A Delsarte–Yudin test of an eigenspace embedding of the large Witt graph as a ground state of −r on S²²

N = 759 classical particles lie on the unit sphere in ℝ²³, and r is the chord between two. The energy E sums −r over all 287661 pairs, and E₀ is its minimum. The candidate is the vertices of the large Witt graph, which is distance-regular with intersection array {30, 28, 24; 1, 3, 15}, projected on the eigenspace −15 of its adjacency matrix and normalized.

Bounds are rounded outwards (lower ones down, upper ones up). Unlike other decimals, differences from a bound (also as percentages) use its printed value.

A vertex has 30, 280, 448 others at graph distances 1, 2, 3. The eigenvalue equation for the inner products t_i at distance i reads 30t₁ = −15, 1 + t₁ + 28t₂ = −15t₁, 3t₁ + 3t₂ + 24t₃ = −15t₂, so they are −1/2, 1/4, −1/8. Their squares sum to 33 over all vertices, which confirms the dimension 759/33 = 23.

With t = x·y = 1 − r²/2, a pair has f(t) = −(2 − 2t)^(1/2). The zonal polynomials of S²² are P₁ = t, P₂ = (23t² − 1)/22, P₃ = (25t³ − 3t)/22, P₄ = (225t⁴ − 50t² + 1)/176, P₅ = (261t⁵ − 90t³ + 5t)/176, P₆ = (8091t⁶ − 3915t⁴ + 405t² − 5)/4576, … Decimals are calculated from unrounded values, and then rounded.
t | partners n | f | P₂ | P₃ | P₄ | P₅
−1/2 | 30 | −1.7320508 | 19/88 | −13/176 | 41/2816 | 19/5632
−1/8 | 448 | −1.5 | −41/1408 | 167/11264 | 1121/720896 | −0.0025976
1/4 | 280 | −1.2247449 | 7/352 | −23/1408 | −29/4096 | 101/180224
So E/N = ½ Σ n f = −533.445. The candidate's structure factors S_k = 1 + Σ n P_k are S₁ = 0, S₂ = 0, S₃ = 75/88, S₄ = 1701/11264, S₅ = 8505/90112, S₆ = 1.3231, so it's a 2-design. Any configuration's S_k are sums of squares, and for h = Σ c_k P_k,
2E/N = 759c₀ − h(1) + Σ n (f − h) + Σ_(k≥1) c_k S_k.
A bound needs h ≤ f and c₁, c₂, … ≥ 0.

Interpolating f at its own −1/2, −1/2, −1/8, −1/8, 1/4, 1/4 gives Newton coefficients −1.7320508, 0.57735027, 0.11053836, 0.045600916, 0.031560243, 0.026118667, and h = −1.406231 + 0.71846971 P₁ + 0.18136019 P₂ + 0.08743945 P₃ + 0.045117725 P₄ + 0.017612588 P₅. It proves E₀/N ≥ −533.4866, and misses the candidate by (c₃S₃ + c₄S₄ + c₅S₅)/2 ≈ 0.042.

In an ideal 5-design, the 758 partners would have Σt = −1, Σt² = 32, Σt³ = −1, Σt⁴ = 74/25, Σt⁵ = −1. Gauss quadrature puts them at the roots of 500t³ + 275t² − 38t − 11, that is at −0.6154, −0.1592, 0.2246, with weights 12.96, 417.83, 327.21. Let h touch f nearby. The divided differences of f at −3/5, −3/5, −1/5, −1/5, 1/5, 1/5 are
order 0: −1.7888544, −1.7888544, −1.5491933, −1.5491933, −1.2649111, −1.2649111
order 1: 0.55901699, 0.59915261, 0.64549722, 0.71070569, 0.79056942
order 2: 0.10033904, 0.11586154, 0.16302115, 0.19965932
order 3: 0.038806257, 0.058949519, 0.091595421
order 4: 0.025179077, 0.040807377
order 5: 0.019535375
Newton's products expand as
t + 3/5 = 3/5 + P₁
(t + 3/5)² = 232/575 + (6/5) P₁ + (22/23) P₂
(t + 3/5)²(t + 1/5) = 382/2875 + (18/25) P₁ + (154/115) P₂ + (22/25) P₃
(t + 3/5)²(t + 1/5)² = 832/14375 + (48/125) P₁ + (5456/5175) P₂ + (176/125) P₃ + (176/225) P₄
(t + 3/5)²(t + 1/5)²(t − 1/5) = 16/3125 + (368/5625) P₁ + (352/1125) P₂ + (14432/18125) P₃ + (1232/1125) P₄ + (176/261) P₅
So h = −1.4062461 + 0.71831116 P₁ + 0.1806018 P₂ + 0.085156656 P₃ + 0.04108904 P₄ + 0.01317328 P₅. The slack f − h = (t + 3/5)²(t + 1/5)²(t − 1/5)² f⁽⁶⁾(ξ)/720 is nonnegative, like every derivative of f. Hence E₀/N ≥ (759c₀ − h(1))/2 ≈ (759 × (−1.4062461) − (−0.367914))/2, and
−533.4865 ≤ E₀/N ≤ −533.4450.

These bounds differ by 0.0415, which is 8.4% of the 0.493 saved over random positions. Of the slack, 0.2% comes from t = −1/2, 0.9% from t = −1/8, 2.2% from t = 1/4, 87.7% from S₃, 7.5% from S₄ and 1.5% from S₅.

Lower degrees give −536.4 (degree 1, contacts at −0.001), −534.37 (degree 2, contacts at −1, 0.041), −533.519 (degree 3, contacts at −0.221, 0.191) and −533.492 (degree 4, contacts at −1, −0.189, 0.212).